Ground-state bootstrap of a chain of quartic oscillators

On the whole of ℝ³, with ħ = 1, H = ½(p_x² + p_y² + p_z²) + V and
  V = (x² + y² + z²) + (x⁴ + y⁴ + z⁴) + y²z² + 0.25(x − y)².
Bound the ground energy E₀ on both sides.

Bounds, including derived ones, are rounded outwards (lower ones down, upper ones up). Widths and growth factors come from the printed numbers, and keep two significant digits.

Expanded, V = x⁴ + y⁴ + y²z² + z⁴ + 1.25x² − 0.5xy + 1.25y² + z². The ground state is invariant under z → −z and (x, y) → (−x, −y). The partial derivatives of V are
  V_x = 4x³ + 2.5x − 0.5y
  V_y = 4y³ + 2yz² − 0.5x + 2.5y
  V_z = 2y²z + 4z³ + 2z
Stationarity, ⟨[H, O]⟩ = 0, gives
  O = xp_x: ⟨p_x²⟩ = 4⟨x⁴⟩ + 2.5⟨x²⟩ − 0.5⟨xy⟩
  O = yp_y: ⟨p_y²⟩ = 4⟨y⁴⟩ + 2⟨y²z²⟩ − 0.5⟨xy⟩ + 2.5⟨y²⟩
  O = zp_z: ⟨p_z²⟩ = 2⟨y²z²⟩ + 4⟨z⁴⟩ + 2⟨z²⟩
  O = xp_y − yp_x: −4⟨x³y⟩ + 4⟨xy³⟩ + 2⟨xyz²⟩ − 0.5⟨x²⟩ + 0.5⟨y²⟩ = 0
So E₀ = ⟨ε⟩, with ε = 3x⁴ + 3y⁴ + 3y²z² + 3z⁴ + 2.5x² − xy + 2.5y² + 2z².

Every state has ⟨O†O⟩ ≥ 0, and the ground state also has ⟨O†[H, O]⟩ ≥ 0, as O cannot lower its energy. For O = ∂_x + W, with a polynomial W, these are ⟨P⟩ ≥ 0 and ⟨N⟩ ≥ 0, where
  P = xV_x + W² − W_x, N = ½V_xx − 2WV_x + 0.5|∇W|², and likewise in the other variables.

From below:
  O = ∂_x + 1.9x − 0.1y: P₁ = 4x⁴ + 6.11x² − 0.88xy + 0.01y² − 1.9
  O = ∂_y − 0.1x + 2y: P₂ = 4y⁴ + 2y²z² + 0.01x² − 0.9xy + 6.5y² − 2
  O = ∂_z + 1.9z: P₃ = 2y²z² + 4z⁴ + 5.61z² − 1.9
  ε − 0.5P₁ − 0.5P₂ − 0.5P₃ = x⁴ + y⁴ + y²z² + z⁴ − 0.56x² − 0.11xy − 0.755y² − 0.805z² + 2.9
This equals 2.58 + vᵀGv, where the positive pivots of G's Gaussian elimination show that it is a sum of squares:
  v = (z², y², xy, x², 1), G = [1, 0.5, 0, 0, −0.4025; 0.5, 1, 0, −0.1, −0.3775; 0, 0, 0.2, 0, −0.055; 0, −0.1, 0, 1, −0.28; −0.4025, −0.3775, −0.055, −0.28, 0.32], pivots ≈ 1.0, 0.75, 0.20, 0.99, 0.0081
Hence E₀ ≥ 2.58.

From above:
  O = ∂_x + 2.6x: N₄ = −20.8x⁴ − 7x² + 2.6xy + 4.63
  O = ∂_y + 2.6y: N₅ = −20.8y⁴ − 10.4y²z² + 2.6xy − 7y² + z² + 4.63
  O = ∂_z + 2.6z: N₆ = −10.4y²z² − 20.8z⁴ + y² − 4.4z² + 4.38
  −ε − 0.2N₄ − 0.2N₅ − 0.2N₆ = 1.16x⁴ + 1.16y⁴ + 1.16y²z² + 1.16z⁴ − 1.1x² − 0.04xy − 1.3y² − 1.32z² − 2.728
This equals −3.52 + vᵀGv:
  v = (z², y², xy, x², 1), G = [1.16, 0.58, 0, 0, −0.66; 0.58, 1.16, 0, −0.03, −0.65; 0, 0, 0.06, 0, −0.02; 0, −0.03, 0, 1.16, −0.55; −0.66, −0.65, −0.02, −0.55, 0.792], pivots ≈ 1.2, 0.87, 0.060, 1.2, 0.021
Hence E₀ ≤ 3.52.

Give weight 1 to x, y and z and weight 2 to each momentum. Both conditions, for all O up to a total weight, and stationarity, for products of two such O, form a semidefinite program in the moments. Its least and greatest ⟨H⟩ bound E₀, and its duals are checked exactly. The width between the bounds is relative to the zero-point energy, E₀ − min V ≈ 2.94.

constraints | free moments | lower | upper | width | seconds
⟨V⟩ with position moments only | 13 | 0 | none | — | 0.02
weight 2, without ⟨O†[H, O]⟩ ≥ 0 | 12 | 2.61 | none | — | 0.03
weight 2 (13 operators) | 12 | 2.61 | 3.45 | 0.29 | 0.04
weight 3 (32 operators) | 32 | 2.9386 | 2.964 | 0.0086 | 0.1
weight 4 (71 operators) | 65 | 2.9401208 | 2.94033 | 7.1×10⁻⁵ | 0.7
weight 5 (140 operators) | 129 | 2.94012534 | 2.94012544 | 3.4×10⁻⁸ | 6

Trial states give E₀ ≤ 2.9436 (Hartree product) and E₀ ≤ 2.94012535 (24 oscillator states a variable). The bootstrap's upper bound passes the first at weight 4.

With constraints left out at weight 4, each bound's distance from the opposite end of the best interval, [2.94012534, 2.94012535], grows by the factor in brackets:

restriction | lower | upper
no O above weight 2 mixes variables | 2.9386 (×340) | 2.9442 (×20)
no O above weight 2 mixes three variables | 2.9401207 (×1.0) | 2.94033 (×1.0)
⟨O†O⟩ only without momenta | 2.60 (×75000) | 2.978 (×190)
⟨O†[H, O]⟩ ≥ 0 only to weight 3, stationarity kept | 2.9386 (×340) | 2.964 (×120)
no O of weight 4 acts on y | 2.93964 (×110) | 2.9487 (×42)

The same constraints bound other means. The further columns are uncertified.

mean of | certified at weight 4 | a loose optimum at weight 2, without ⟨O†[H, O]⟩ ≥ 0 | Hartree product state
x² | [0.22446, 0.22458] | 0.27 | 0.22
y² | [0.21670, 0.21681] | 0.25 | 0.22
z² | [0.22529, 0.22544] | 0.26 | 0.23
xy | [0.01067, 0.01072] | 0.017 | 0 within 10⁻⁴
y²z² | [0.04732, 0.04744] | 0.066 | 0.049
x²z² | [0.05054, 0.05066] | 0.071 | 0.050
x⁴ | [0.14199, 0.14212] | 0.071 | 0.14
p_x² | [1.12407, 1.12426] | 0.94 | 1.12

The covariance of x and y is in [0.01067, 0.01072], so they are correlated. O = x + 0.65y − 0.07x³ − 0.01x²y − 0.01xy² has zero mean, ⟨O[H, O]⟩ ≤ 0.6635 and ⟨O²⟩ ≥ 0.3083, so E₁ − E₀ ≤ 2.153 (diagonalization gives 2.148). The harmonic approximation min V + ½Σω, with min V ≈ 0 and ω ≈ 1.41, 1.41, 1.73, gives 2.275, which is provably too low.